Density-matrix bounds for nitroacetylene (C₂HNO₂) as C2–C1–H bends, (6e, 5o)

The model geometry is planar C2v, with these bond lengths in Å: C1–C2 1.20; C2–N 1.39; each N–O 1.21; C1–H 1.05. Angles: C2–C1–H 180°, C1–C2–N 180°, O1–N–C2 117°. From there the angle C2–C1–H is set to θ = 90°, 105°, 120°, 135°, 150°, 165° and 180°, the two arms turning rigidly in the molecular plane, so that the dihedral O1–N–C1–H is 180°. At each point H is the Coulomb Hamiltonian of 6 electrons in the 5 natural orbitals of a ¹A′ CASSCF/6-31G solution, with 15 inner orbitals (15 a′) kept full. This finite model is defined by its integrals in double precision, and its lower bounds say nothing about the continuum.

Orbitals at 165° (Cs labels; main atomic weights):
1 (a″): π(N–O); N 2p 62%, O2 2p 18%
2 (a″): π(C1–C2); C2 2p 49%, C1 2p 48%
3 (a″): nonbonding π; O1 2p 50%, O2 2p 50%
4 (a″): π*(N–O); N 2p 32%, O1 2p 30%, O2 2p 29%
5 (a″): π*(C1–C2); C2 2p 47%, C1 2p 46%

E(θ) is H's lowest singlet eigenvalue, in millihartree (mEh) from −280.096 hartree. The correlation energy will mean its depth below the restricted Hartree–Fock solution of H that is reached from Φ, the closed-shell determinant of these orbitals with most weight in that state. How do the lower bounds hold up along this path, and do MP2 or coupled cluster fall below them?

Energy bounds are rounded outwards (lower ones down, upper ones up), and MP2, CCSD and CCSD(T) energies towards E. The bounds' gaps, and the percentages that follow, come from the printed numbers, and are rounded up where marked ≤.

⟨H⟩ is linear in the one- and two-electron density matrices (the moments), so its minimum under conditions that every state obeys is a lower bound, here certified in interval arithmetic. The minimizing moments are called the optimum. With annihilators a, occupations n = a†a and their total N, ⟨B†B⟩ ≥ 0 for any linear combination B of monomials aa (D), a†a† (Q) or a†a (G). For aaa (T1) or a†aa (T2), the three-electron terms cancel in ⟨B†B + BB†⟩ ≥ 0. The moments are spin-invariant, and obey the sum rules ⟨X(N − 6)⟩ = ⟨XS_z⟩ = 0 for X = 1 or a†a.

Full CI gives the trial state Ψ (¹A′), which is numerically exact, so the gaps below are the lower bounds' own slack.
θ | natural occupations | weight of Φ | correlation energy | E ≤
90° | 1.99 1.95 1.84 0.18 0.05 | 0.89 | 86.7 | 0.877
105° | 1.99 1.94 1.84 0.18 0.05 | 0.89 | 88.2 | −26.166
120° | 1.99 1.94 1.83 0.18 0.06 | 0.88 | 89.7 | −51.766
135° | 1.99 1.94 1.83 0.18 0.06 | 0.88 | 90.7 | −72.550
150° | 1.99 1.94 1.83 0.19 0.06 | 0.88 | 91.3 | −87.572
165° | 1.99 1.94 1.83 0.19 0.06 | 0.88 | 91.7 | −96.805
180° | 1.99 1.94 1.83 0.19 0.06 | 0.88 | 91.8 | −100.044

Lower bounds, with each gap as a share of the correlation energy:
θ | DQ | DQG | DQG+T1 | DQG+T1+T2
90° | −20.2 (24%) | −0.396 (1.5%) | 0.559 (0.37%) | 0.874 (0.0035%)
105° | −47.4 (24%) | −27.440 (1.4%) | −26.496 (0.37%) | −26.168 (≤ 0.0023%)
120° | −73.1 (24%) | −53.033 (1.4%) | −52.106 (0.38%) | −51.768 (≤ 0.0023%)
135° | −93.8 (23%) | −73.809 (1.4%) | −72.897 (0.38%) | −72.552 (≤ 0.0023%)
150° | −108.8 (23%) | −88.824 (1.4%) | −87.922 (0.38%) | −87.574 (≤ 0.0022%)
165° | −118.0 (23%) | −98.053 (1.4%) | −97.157 (0.38%) | −96.807 (≤ 0.0022%)
180° | −121.2 (23%) | −101.291 (1.4%) | −100.397 (0.38%) | −100.047 (0.0033%)
mean seconds | 0.05 | 0.09 | 0.2 | 0.6

Next is the DQG optimum, uncertified. An eigenvalue is the least value of a condition's mean square over B with coefficients of norm 1 (– if above −10⁻⁵).
θ | DQG gap | largest difference from Ψ's occupations | T1 eigenvalue | T2 eigenvalue | gap closed by T1
90° | 1.273 | 0.0023 | −0.0030 | −0.0049 | 75%
105° | 1.274 | 0.0022 | −0.0031 | −0.0050 | 74%
120° | 1.267 | 0.0021 | −0.0032 | −0.0050 | 73%
135° | 1.259 | 0.0020 | −0.0033 | −0.0049 | 72%
150° | 1.252 | 0.0020 | −0.0033 | −0.0049 | 72%
165° | 1.248 | 0.0020 | −0.0033 | −0.0049 | 72%
180° | 1.247 | 0.0020 | −0.0033 | −0.0049 | 72%

At 90°, Ψ has the leading weights |22200⟩ 0.889, |22020⟩ 0.079, |20202⟩ 0.020 (digits are occupations of that point's natural orbitals, in order). The DQG optimum violates T2, for example on orbitals 2 [π(C1–C2)], 4 [π*(N–O)] and 5 [π*(C1–C2)]. Take B₁ = a†₅↓a₅↑a₂↑ and B₂ = a†₄↓a₅↑a₂↑ (braces are anticommutators).
rounded mean of | Ψ | DQG
{B₁†, B₁} = n₂↑n₅↑(1−n₅↓) + (1−n₂↑)(1−n₅↑)n₅↓ = n₅↓ + n₂↑n₅↑ − n₂↑n₅↓ − n₅↑n₅↓ | 0.0022 | 0.0016
{B₂†, B₂} = n₂↑(1−n₄↓)n₅↑ + (1−n₂↑)n₄↓(1−n₅↑) | 0.0007 | 0.0010
{B₁†, B₂} = −[n₂↑n₅↑ − (1−n₂↑)(1−n₅↑)]a†₄↓a₅↓ = (1 − n₂↑ − n₅↑)a†₄↓a₅↓ | −0.0010 | −0.0022
In the last column the cross term's size exceeds the Cauchy–Schwarz limit √(0.0016×0.0010) = 0.0013. For B = B₁ + B₂, ⟨B†B + BB†⟩ = 0.0016 + 0.0010 − 2×0.0022 = −0.0018, against 0.0009 in Ψ. Alone, this 2×2 block, the better of two tried, gives E ≥ −0.351, closing 3.5% of the gap.

At 105°, where the DQG gap is largest in mEh, Ψ has the leading weights |22200⟩ 0.886, |22020⟩ 0.079, |20202⟩ 0.021. The DQG optimum violates T2, for example on orbitals 2 [π(C1–C2)], 4 [π*(N–O)] and 5 [π*(C1–C2)]. Take B₁ = a†₅↓a₅↑a₂↑ and B₂ = a†₄↓a₅↑a₂↑.
rounded mean of | Ψ | DQG
{B₁†, B₁} = n₂↑n₅↑(1−n₅↓) + (1−n₂↑)(1−n₅↑)n₅↓ = n₅↓ + n₂↑n₅↑ − n₂↑n₅↓ − n₅↑n₅↓ | 0.0028 | 0.0020
{B₂†, B₂} = n₂↑(1−n₄↓)n₅↑ + (1−n₂↑)n₄↓(1−n₅↑) | 0.0008 | 0.0012
{B₁†, B₂} = −[n₂↑n₅↑ − (1−n₂↑)(1−n₅↑)]a†₄↓a₅↓ = (1 − n₂↑ − n₅↑)a†₄↓a₅↓ | −0.0012 | −0.0026
In the last column the cross term's size exceeds the Cauchy–Schwarz limit √(0.0020×0.0012) = 0.0015. For B = B₁ + B₂, ⟨B†B + BB†⟩ = 0.0020 + 0.0012 − 2×0.0026 = −0.0020, against 0.0012 in Ψ. Alone, this 2×2 block gives E ≥ −27.387, closing 4.2% of the gap.

That optimum also violates T1, for example on orbitals 2 [π(C1–C2)], 4 [π*(N–O)] and 5 [π*(C1–C2)]. Take B₁ = a₅↑a₄↓a₂↑ and B₂ = a₅↓a₅↑a₂↑.
rounded mean of | Ψ | DQG
{B₁†, B₁} = n₂↑n₄↓n₅↑ + (1−n₂↑)(1−n₄↓)(1−n₅↑) = 1 − n₂↑ − n₄↓ − n₅↑ + n₂↑n₄↓ + n₂↑n₅↑ + n₄↓n₅↑ | 0.0029 | 0.0022
{B₂†, B₂} = n₂↑n₅↑n₅↓ + (1−n₂↑)(1−n₅↑)(1−n₅↓) | 0.0009 | 0.0014
{B₁†, B₂} = −[n₂↑n₅↑ − (1−n₂↑)(1−n₅↑)]a†₄↓a₅↓ = (1 − n₂↑ − n₅↑)a†₄↓a₅↓ | −0.0012 | −0.0026
In the last column the cross term's size exceeds the Cauchy–Schwarz limit √(0.0022×0.0014) = 0.0018. For B = B₁ + B₂, ⟨B†B + BB†⟩ = 0.0022 + 0.0014 − 2×0.0026 = −0.0016, against 0.0014 in Ψ. Alone, this 2×2 block gives E ≥ −27.406, closing 2.7% of the gap.

At 165°, Ψ has the leading weights |22200⟩ 0.881, |22020⟩ 0.081, |20202⟩ 0.022. The DQG optimum violates T2, for example on orbitals 2 [π(C1–C2)], 4 [π*(N–O)] and 5 [π*(C1–C2)]. Take B₁ = a†₅↓a₅↑a₂↑ and B₂ = a†₄↓a₅↑a₂↑.
rounded mean of | Ψ | DQG
{B₁†, B₁} = n₂↑n₅↑(1−n₅↓) + (1−n₂↑)(1−n₅↑)n₅↓ = n₅↓ + n₂↑n₅↑ − n₂↑n₅↓ − n₅↑n₅↓ | 0.0042 | 0.0032
{B₂†, B₂} = n₂↑(1−n₄↓)n₅↑ + (1−n₂↑)n₄↓(1−n₅↑) | 0.0010 | 0.0017
{B₁†, B₂} = −[n₂↑n₅↑ − (1−n₂↑)(1−n₅↑)]a†₄↓a₅↓ = (1 − n₂↑ − n₅↑)a†₄↓a₅↓ | −0.0017 | −0.0032
In the last column the cross term's size exceeds the Cauchy–Schwarz limit √(0.0032×0.0017) = 0.0023. For B = B₁ + B₂, ⟨B†B + BB†⟩ = 0.0032 + 0.0017 − 2×0.0032 = −0.0015, against 0.0018 in Ψ. Alone, this 2×2 block gives E ≥ −97.990, closing 5.0% of the gap.

That optimum also violates T1, for example on orbitals 2 [π(C1–C2)], 4 [π*(N–O)] and 5 [π*(C1–C2)]. Take B₁ = a₅↑a₄↓a₂↑ and B₂ = a₅↓a₅↑a₂↑.
rounded mean of | Ψ | DQG
{B₁†, B₁} = n₂↑n₄↓n₅↑ + (1−n₂↑)(1−n₄↓)(1−n₅↑) = 1 − n₂↑ − n₄↓ − n₅↑ + n₂↑n₄↓ + n₂↑n₅↑ + n₄↓n₅↑ | 0.0043 | 0.0033
{B₂†, B₂} = n₂↑n₅↑n₅↓ + (1−n₂↑)(1−n₅↑)(1−n₅↓) | 0.0011 | 0.0018
{B₁†, B₂} = −[n₂↑n₅↑ − (1−n₂↑)(1−n₅↑)]a†₄↓a₅↓ = (1 − n₂↑ − n₅↑)a†₄↓a₅↓ | −0.0017 | −0.0032
In the last column the cross term's size exceeds the Cauchy–Schwarz limit √(0.0033×0.0018) = 0.0024. For B = B₁ + B₂, ⟨B†B + BB†⟩ = 0.0033 + 0.0018 − 2×0.0032 = −0.0013, against 0.0020 in Ψ. Alone, this 2×2 block gives E ≥ −98.014, closing 3.1% of the gap.

MP2, CCSD (iterated from the CISD amplitudes) and CCSD(T) are floating-point values for the same H, on the restricted Hartree–Fock solution that Φ relaxes to.
θ | HOMO–LUMO gap (hartree) | MP2 | CCSD | CCSD(T)
90° | 0.53 | 35.1 | 1.42 | 0.988
105° | 0.52 | 8.8 | −25.64 | −26.075
120° | 0.52 | −16.0 | −51.28 | −51.697
135° | 0.52 | −36.3 | −72.10 | −72.500
150° | 0.52 | −51.0 | −87.15 | −87.536
165° | 0.52 | −60.1 | −96.39 | −96.778
180° | 0.52 | −63.3 | −99.64 | −100.020
All the values shown lie above the upper bounds, and so above E.

One point's lower bound and another's upper bound enclose E(90°) − E(180°), which the trial energies put at 100.921.
conditions | at least | at most | width over that
DQG | −0.396 − (−100.044) = 99.648 | 0.877 − (−101.291) = 102.168 | 2.5%
DQG+T1 | 0.559 − (−100.044) = 100.603 | 0.877 − (−100.397) = 101.274 | 0.66%
DQG+T1+T2 | 0.874 − (−100.044) = 100.918 | 0.877 − (−100.047) = 100.924 | 0.0059%
DQG proves that 180° is the lowest of these points in this orbital space, whereas DQ cannot rule out 150° or 165°.